He₂³⁺ at a bond length of 1, lowest πu state: finding a lower bound with a short, complete proof

An electron moves around two fixed nuclei on the z axis: A, of charge 2, at z = −0.5, and B, of charge 2, at z = 0.5. Its distances are a from A and b from B. E is the lowest level with angular momentum 1 about the z axis. In atomic units, without the constant Coulomb energy between A and B,
  H = −∇²/2 + V, with V = −2/a − 2/b.
A large variational calculation gives a computed E, which guides the searches but is not used in the proofs. The task is to prove a lower bound without a basis set, and to find an upper bound.

Use the prolate spheroidal coordinates λ = a + b and μ = a − b, and let p = λ² − μ², so that λ ≥ 1, −1 ≤ μ ≤ 1 and V = −8λ/p. The lowest state is unique and has no nodes beyond those that its symmetry forces, so it is χ times a function of λ and μ that is even in μ, where χ = x + iy. As ∇²χ = 0, ∇²(χf) = χΔf, where Δf = ∇²f + 2∇χ·∇f/χ. Then
  |∇λ|² = 4(λ² − 1)/p, |∇μ|² = 4(1 − μ²)/p, ∇λ·∇μ = 0, Δλ = 16λ/p, Δμ = −16μ/p.

The local energy of φ = χ exp(−S) is
  W = Hφ/φ = V + ΔS/2 − |∇S|²/2.
For any state ψ of this form, integration by parts gives ⟨ψ|H − W|ψ⟩ = ∫|∇ψ − ψ∇φ/φ|²/2 ≥ 0, so E ≥ inf W (Barta's inequality). Here S must be finite inside the region. It may have cusps, but no kink across a surface, which would add a delta function to W. To be checked by hand, the proof must be short, so allow at most 15 terms in the numerator of W minus a constant, as one fraction in λ and μ. Limits are for ε → 0⁺. Proved bounds are rounded outwards, the window comes from the printed bounds, and its percentage is rounded up.

A beam search adds simple terms to S one at a time, within that limit, with constants sized from the variational calculation. At each step it keeps up to three forms of S, judged by their gap to the computed E and the length of the numerator, and in all it tries about 18. The steps below retrace the winning form, and show in hindsight that all but the last fall short of the final bound. Each new term is compared with others that are picked afterwards, from those that do clearly worse, or from the best few of those that are too long for the search.

Start with S = αλ, for which
  W = −2α²(λ² − 1)/p + 8(α − 1)λ/p.
A search over simple configurations finds a few that bound inf W from above.
  At λ = 1 + ε, μ = 1 (at B), εW tends to C₁ = 4α − 4, which must not be negative.
  At λ = 3, μ = 1 (on the axis, 1.0 from B), W is W₁ = −2α² + 3α − 3.
So inf W ≤ W₁ + C₁/3 = −2α² + 13α/3 − 13/3 = −143/72 − (12α − 13)²/72. Whatever the coefficients, that is at most −1.98.

Some candidates for a term βf, with all the coefficients optimized (computed):
  f | terms in the numerator | best β | inf W
  μ²/(0.5 + μ²) | 16 | −0.16 | −1.885
  μ⁴ | 7 | −0.073 | −1.804
  ln(5 + λ² − μ²) | 16 | 0.57 | −1.894
  1/λ² | 9 | no gain (meaning under about 1% of what is left to gain)
Another candidate within the limit, ln(0.5 + μ²), does better at this step. But the winning form has f = μ⁴, for which Δf = 16(3μ² − 7μ⁴)/p, so that S = αλ + βμ⁴ and
  W = −2α²(λ² − 1)/p + 8(α − 1)λ/p + 24βμ²(1 − μ²)/p − 32βμ⁴/p − 32β²μ⁶(1 − μ²)/p.
A search over simple configurations finds a few that bound inf W from above.
  At λ = 1, μ = 2/3 (between A and B, 0.17 from B), W is W₁ = −2048β²/729 + 72α/5 − 32β/45 − 72/5.
  At λ = 3, μ = 2/3 (1.2 from B), W is W₂ = −144α²/77 − 10240β²/56133 + 216α/77 − 32β/693 − 216/77.
So inf W ≤ W₁/30 + 29W₂/30 = −696α²/385 − 75776β²/280665 + 6144α/1925 − 1184β/17325 − 6144/1925, which is concave. Whatever the coefficients, that is at most −1.778.

Some candidates for a term γf, with all the coefficients optimized (computed):
  f | terms in the numerator | best γ | inf W
  ln(0.5 + μ²) | 12 | −0.050 | −1.748
  μ²/(0.5 + μ²) | 19 | −0.059 | −1.758
  1/λ | 11 | 0.044 | −1.795
  1/λ² | 12 | 0.021 | −1.799
  ln(20 + λ² − μ²) | 25 | 0.31 | −1.777
The winning form has f = ln(0.5 + μ²), for which Δf = (8(1 − 5μ²)/(0.5 + μ²) + 16(μ⁴ − μ²)/(0.5 + μ²)²)/p, so that S = αλ + βμ⁴ + γ ln(0.5 + μ²).
The optimum has α ≈ 0.889, β ≈ −0.0456 and γ ≈ −0.0504. To leave room to round the coefficients, aim for E ≥ −1.75.

Round the coefficients to fractions one at a time, optimizing the rest again. Repeat with larger denominators, and keep the shortest proof found. With S = 0.89λ − 0.05μ⁴ − 0.05 ln(0.5 + μ²),
  p(V + 1.75) = 1.75λ² − 8λ − 1.75μ²
  pΔS/2 = 7.12λ − 1.2μ² + 2.8μ⁴ − 0.2/(0.5 + μ²) + μ²/(0.5 + μ²) + 0.4μ²/(0.5 + μ²)² − 0.4μ⁴/(0.5 + μ²)²
  p|∇S|²/2 = 1.5842(λ² − 1) + 2(1 − μ²)(−0.2μ³ − 0.1μ/(0.5 + μ²))²
The variables separate, as p(W + 1.75) = F + G with
  F = 1.5842 − 0.88λ + 0.1658λ²
  G = −2.95μ² + 2.8μ⁴ − 0.2/(0.5 + μ²) + μ²/(0.5 + μ²) + 0.4μ²/(0.5 + μ²)² − 0.4μ⁴/(0.5 + μ²)² − 2(1 − μ²)(−0.2μ³ − 0.1μ/(0.5 + μ²))²
Numerically, F is lowest near λ = 2.65, at 0.4165, and G near μ = 0.64, at −0.4090. As p > 0, it is enough to prove F ≥ 0.413 and G ≥ −0.413.
Clearing the denominators of F,
  N = 5000(F − 0.413) = 5856 − 4400λ + 829λ²
Put λ = 1 + v, with v ≥ 0. Then
  N = 2285 − 2742v + 829v²
    Its terms come closest to cancelling near v = 1.7, so try simple squares, including some that are small there, and choose among them by linear programming:
    = 457(5 − 3v)²/5 + 32v²/5
Clearing the denominators of G,
  M = 1000(1 + 2μ²)²(0.413 + G) = 13 + 1422μ² − 5028μ⁴ − 840μ⁶ + 11280μ⁸ + 320μ¹²
Using the symmetry, take 0 ≤ μ ≤ 1. Then rounding each coefficient down gives M ≥ R, where
  R = 13 + 1420μ² − 5030μ⁴ − 840μ⁶ + 11200μ⁸ + 320μ¹²
    Its terms come closest to cancelling near μ² = 0.42, so try simple squares, including some that are small there, and choose among them by linear programming:
    = 3μ²(2 − 5μ²)²(82 + 149μ²) + 13(1 − 2μ²)²(2 + 75μ²)/2 + μ²/2 + 25μ⁸ + 320μ¹²
In the final forms, every term is a product of squares and of factors that are nonnegative in the allowed ranges, so W ≥ −1.75 everywhere, and E ≥ −1.75.

For an upper bound, try ψ = χP exp(−S), with S = αλ and P a polynomial. With the parameters optimized (computed), a constant polynomial gives −1.7137.
For one more term in it, seven candidates are tried. The best, and a few of those that do clearly worse, would give:
  μ²: −1.7148
  λ: −1.7140
  λμ²: −1.7146
  λ³: −1.7139
Keep μ².

Take S = 7λ/8 and P = 9 + μ². By the variational principle E ≤ ⟨WP² + |∇P|²/2⟩/⟨P²⟩, where ⟨X⟩ is the mean of X with weight |χ|² exp(−2S). Here
  W = V + ΔS/2 − |∇S|²/2 = (49 − 32λ − 49λ²)/(32p)
  P² = 81 + 18μ² + μ⁴
  |∇P|²/2 = 8(μ² − μ⁴)/p
The volume element times |χ|² is proportional to (1 − μ²)(λ² − 1)(λ² − μ²), with μ from 0 to 1 and λ from 1 to ∞. Every integrand is then a polynomial times exp(−kλ), and the integrals Aₙ of λⁿ exp(−kλ) obey Aₙ = A₀ + nAₙ₋₁/k. This gives ⟨1/p⟩ ≈ 0.1620, ⟨λ/p⟩ ≈ 0.3808, ⟨λ²/p⟩ ≈ 1.032, ⟨μ²/p⟩ ≈ 0.03240, ⟨λμ²/p⟩ ≈ 0.07616, ⟨μ²⟩ = 801/4159, ⟨λ²μ²/p⟩ ≈ 0.2065, ⟨μ⁴/p⟩ ≈ 0.01389, ⟨λμ⁴/p⟩ ≈ 0.03264, ⟨μ⁴⟩ ≈ 0.08078 and ⟨λ²μ⁴/p⟩ ≈ 0.08849.
With the exact means, ⟨P²⟩ ≈ 84.5475 and ⟨WP² + |∇P|²/2⟩ ≈ −144.970, which proves E ≤ −1.7146.

Together, −1.75 ≤ E ≤ −1.7146, a window of 0.0354. The continuum for this symmetry starts at 0, so the state is bound, and the window is at most 2.1% of its binding energy.